Spin conditions in density-matrix bounds: CoS, (13e, 9o)

The bond length is set to 1.96 Å. H is the Coulomb Hamiltonian of 13 electrons in the 9 natural orbitals of a CASSCF/cc-pVDZ solution, averaged equally over ²A₁ and ⁴A₁, with 15 inner orbitals (9 a₁, 3 b₁, 3 b₂) kept full. This finite model is defined by its integrals in double precision, and its lower bounds say nothing about the continuum.

Orbitals (C2v labels; main atomic weights):
1 (a₁): σ; S 3p 79%, Co 4s 20%
2 (b₁), 3 (b₂): π; S 3p 64%, Co 3d 35%
4 (a₁): σ on Co; Co 3d 81%, Co 4s 16%
5 (a₁), 6 (a₂): Co 3dδ
7 (b₁), 8 (b₂): π*; Co 3d 65%, S 3p 34%
9 (a₁): σ*; Co 4s 58%, S 3p 17%

The determinant Φ with occupations |222212020⟩ and unpaired spins up lies at −1778.7196 hartree. E is H's lowest doublet eigenvalue, in millihartree (mEh) from there, and −E will be called the correlation energy. How much does each way of imposing the spin tighten the lower bound, and can the bounds order the doublet and the quartet of this H?

Energy bounds are rounded outwards (lower ones down, upper ones up). The gaps and percentages that follow come from the printed numbers.

⟨H⟩ is linear in the one- and two-electron density matrices (the moments), so its minimum under conditions that every state obeys is a lower bound, here certified in interval arithmetic. The minimizing moments are called the optimum. With annihilators a, occupations n = a†a and their total N, ⟨B†B⟩ ≥ 0 for any linear combination B of monomials aa (D), a†a† (Q) or a†a (G). For aaa (T1) or a†aa (T2), the three-electron terms cancel in ⟨B†B + BB†⟩ ≥ 0. T2′ is ⟨B†B + CC†⟩ ≥ 0, where C is of type a†aa and B adds single annihilators to it.

Full CI (484 ²A₁ functions) gives a state Ψ with the leading weights |222221110⟩ 0.360, |222212020⟩ 0.126, |222212200⟩ 0.126, |211221220⟩ 0.055, |212221210⟩ 0.036, |221221120⟩ 0.036 and occupations 1.978, 1.773, 1.773, 1.788, 1.583, 1.414, 1.228, 1.228, 0.235. With such a weight, Φ may lie well above the Hartree–Fock determinant, which would make relative gaps look smaller. Another doublet has practically the same energy, so an optimum may resemble a mixture of states more than Ψ. Ψ proves E ≤ −200.11 and is numerically exact, so a lower bound's gap to that is its own slack. The lowest quartet (⁴A₁, led by |222221110⟩ 0.795, |211221220⟩ 0.031) is at most −230.23 and the lowest sextet (⁶A₁, led by |222121111⟩ 0.522, |122221111⟩ 0.180) is at most −163.7.

With only ⟨X(N − 13)⟩ = 0, for X = 1 or a†a, every spin is admitted, so the quartet caps the bound at −230.23. ⟨X(S_z − 1/2)⟩ = 0 admits every S ≥ 1/2, so the quartet caps that bound at −230.23. ⟨S²⟩ = 3/4 can also be put on spin-averaged moments. One can also fix ⟨S²⟩ together with any S_z of the doublet. In the top component, S_z = 1/2, which is Ψ's and has 7 ↑ and 6 ↓ electrons, ⟨S₋S₊⟩ = 3/4 − 1/2×3/2 = 0, so ⟨XS₊⟩ = 0 as well.

Lower bounds on E, with gaps over the correlation energy (– was not run):
imposed | moments | DQG | DQG+T1 | DQG+T1+T2′ | seconds | ⟨S²⟩ at DQG
no spin | 498 | −267.0 (33%) | −265.0 (32%) | −239.0 (19%) | 0.3/0.7/4.8 | 3.01
S², averaged | 498 | −253.4 (27%) | −251.9 (26%) | −216.46 (8.2%) | 0.3/0.6/4.3 | 0.75
S_z = 1/2 alone | 1,279 | −265.5 (33%) | −263.7 (32%) | – | 1.7/3.3 | 3.14
S², S_z = 1/2, S₊ | 1,279 | −238.4 (19%) | −234.6 (17%) | −207.01 (3.4%) | 1.5/2.9/23 | 0.75

The top component closes 28% of the averaged DQG gap.

With S_z = 1/2 alone, the DQG optimum breaks ⟨XS₊⟩ = 0 for X = a†₈↓a₈↑.
term of XS₊ | Ψ | that optimum
a†₁↑a†₈↓a₈↑a₁↓ | 0.000 | 0.009
a†₂↑a†₈↓a₈↑a₂↓ | −0.006 | 0.005
a†₃↑a†₈↓a₈↑a₃↓ | −0.004 | −0.002
a†₄↑a†₈↓a₈↑a₄↓ | 0.005 | 0.015
a†₅↑a†₈↓a₈↑a₅↓ | 0.002 | 0.069
a†₆↑a†₈↓a₈↑a₆↓ | 0.003 | 0.152
a†₇↑a†₈↓a₈↑a₇↓ | −0.195 | 0.219
n₈↓ − n₈↑n₈↓ | 0.206 | 0.263
a†₈↓a†₉↑a₉↓a₈↑ | −0.010 | −0.002
sum | 0.001 (0 before rounding) | 0.728

Even in the top component, the DQG optimum violates T1, for example on orbitals 3 [π], 4 [σ on Co], 8 [π*] and 9 [σ*]. Take B₁ = a₉↓a₄↓a₃↓ and B₂ = a₉↓a₈↓a₄↓ (braces are anticommutators).
rounded mean of | Ψ | DQG
{B₁†, B₁} = n₃↓n₄↓n₉↓ + (1−n₃↓)(1−n₄↓)(1−n₉↓) = 1 − n₃↓ − n₄↓ − n₉↓ + n₃↓n₄↓ + n₃↓n₉↓ + n₄↓n₉↓ | 0.014 | 0.035
{B₂†, B₂} = n₄↓n₈↓n₉↓ + (1−n₄↓)(1−n₈↓)(1−n₉↓) | 0.015 | 0.014
{B₁†, B₂} = −[n₄↓n₉↓ − (1−n₄↓)(1−n₉↓)]a†₃↓a₈↓ = (1 − n₄↓ − n₉↓)a†₃↓a₈↓ | −0.002 | −0.034
In the last column the cross term's size exceeds the Cauchy–Schwarz limit √(0.035×0.014) = 0.022. For B = B₁ + B₂, ⟨B†B + BB†⟩ = 0.035 + 0.014 − 2×0.034 = −0.019, against 0.025 in Ψ. Alone, this 2×2 block gains next to nothing.

There too, the DQG optimum violates T2, for example on orbitals 4 [σ on Co], 6 [Co 3dδ], 7, 8 [π*] and 9 [σ*]. Take B₁ = a†₇↓a₉↑a₆↑ and B₂ = a†₈↓a₉↑a₄↑.
rounded mean of | Ψ | DQG
{B₁†, B₁} = n₆↑(1−n₇↓)n₉↑ + (1−n₆↑)n₇↓(1−n₉↑) = n₇↓ − n₆↑n₇↓ + n₆↑n₉↑ − n₇↓n₉↑ | 0.049 | 0.046
{B₂†, B₂} = n₄↑(1−n₈↓)n₉↑ + (1−n₄↑)n₈↓(1−n₉↑) | 0.015 | −0.006
{B₁†, B₂} = −[n₉↑ + (1−n₉↑)]a†₆↑a†₈↓a₇↓a₄↑ = −a†₆↑a†₈↓a₇↓a₄↑ | 0.001 | 0.033
The last column's −0.006 for B₂ is already impossible, and the cross term makes it worse. For B = B₁ − 2B₂, ⟨B†B + BB†⟩ = 0.046 − 4×0.006 − 4×0.033 = −0.110, against 0.105 in Ψ. Alone, this 2×2 block gains next to nothing.

With averaged moments, the DQG optimum violates T1, for example on orbitals 3 [π], 4 [σ on Co], 6 [Co 3dδ], 7, 8 [π*] and 9 [σ*]. Take B₁ = a₉↑a₇↑a₆↑, B₂ = a₉↑a₈↑a₄↑ and B₃ = a₉↑a₄↑a₃↑.
rounded mean of | averaged Ψ | DQG
{B₁†, B₁} = n₆↑n₇↑n₉↑ + (1−n₆↑)(1−n₇↑)(1−n₉↑) = 1 − n₆↑ − n₇↑ − n₉↑ + n₆↑n₇↑ + n₆↑n₉↑ + n₇↑n₉↑ | 0.151 | 0.176
{B₂†, B₂} = n₄↑n₈↑n₉↑ + (1−n₄↑)(1−n₈↑)(1−n₉↑) | 0.020 | 0.012
{B₃†, B₃} = n₃↑n₄↑n₉↑ + (1−n₃↑)(1−n₄↑)(1−n₉↑) | 0.022 | 0.008
{B₁†, B₂} = [n₉↑ + (1−n₉↑)]a†₆↑a†₇↑a₈↑a₄↑ = a†₆↑a†₇↑a₈↑a₄↑ | −0.002 | −0.036
{B₁†, B₃} = [n₉↑ + (1−n₉↑)]a†₆↑a†₇↑a₄↑a₃↑ = a†₆↑a†₇↑a₄↑a₃↑ | 0.000 | −0.017
{B₂†, B₃} = −[n₄↑n₉↑ − (1−n₄↑)(1−n₉↑)]a†₈↑a₃↑ = (1 − n₄↑ − n₉↑)a†₈↑a₃↑ | 0.000 | −0.010
For B = B₁ + 3B₂ + 3B₃, the last column gives ⟨B†B + BB†⟩ = 0.176 + 9×0.012 + 9×0.008 − 6×0.036 − 6×0.017 − 18×0.010 = −0.142, against 0.517 in the averaged Ψ.

The quartet is bounded with averaged moments and ⟨S²⟩ = 15/4. With the top component's bounds and the two trial energies, that encloses its height above the doublet.
conditions | quartet ≥ | at least | at most
DQG | −265.8 | −265.8 − (−200.11) = −65.69 | −230.23 − (−238.4) = 8.17
DQG+T1 | −264.0 | −264.0 − (−200.11) = −63.89 | −230.23 − (−234.6) = 4.37
DQG+T1+T2′ | −238.95 | −238.95 − (−200.11) = −38.84 | −230.23 − (−207.01) = −23.22
DQG+T1+T2′ proves that the quartet is the lower of the two in these orbitals, and the last rung pins the splitting to a width of 15.62, or 52% of the trial energies' difference.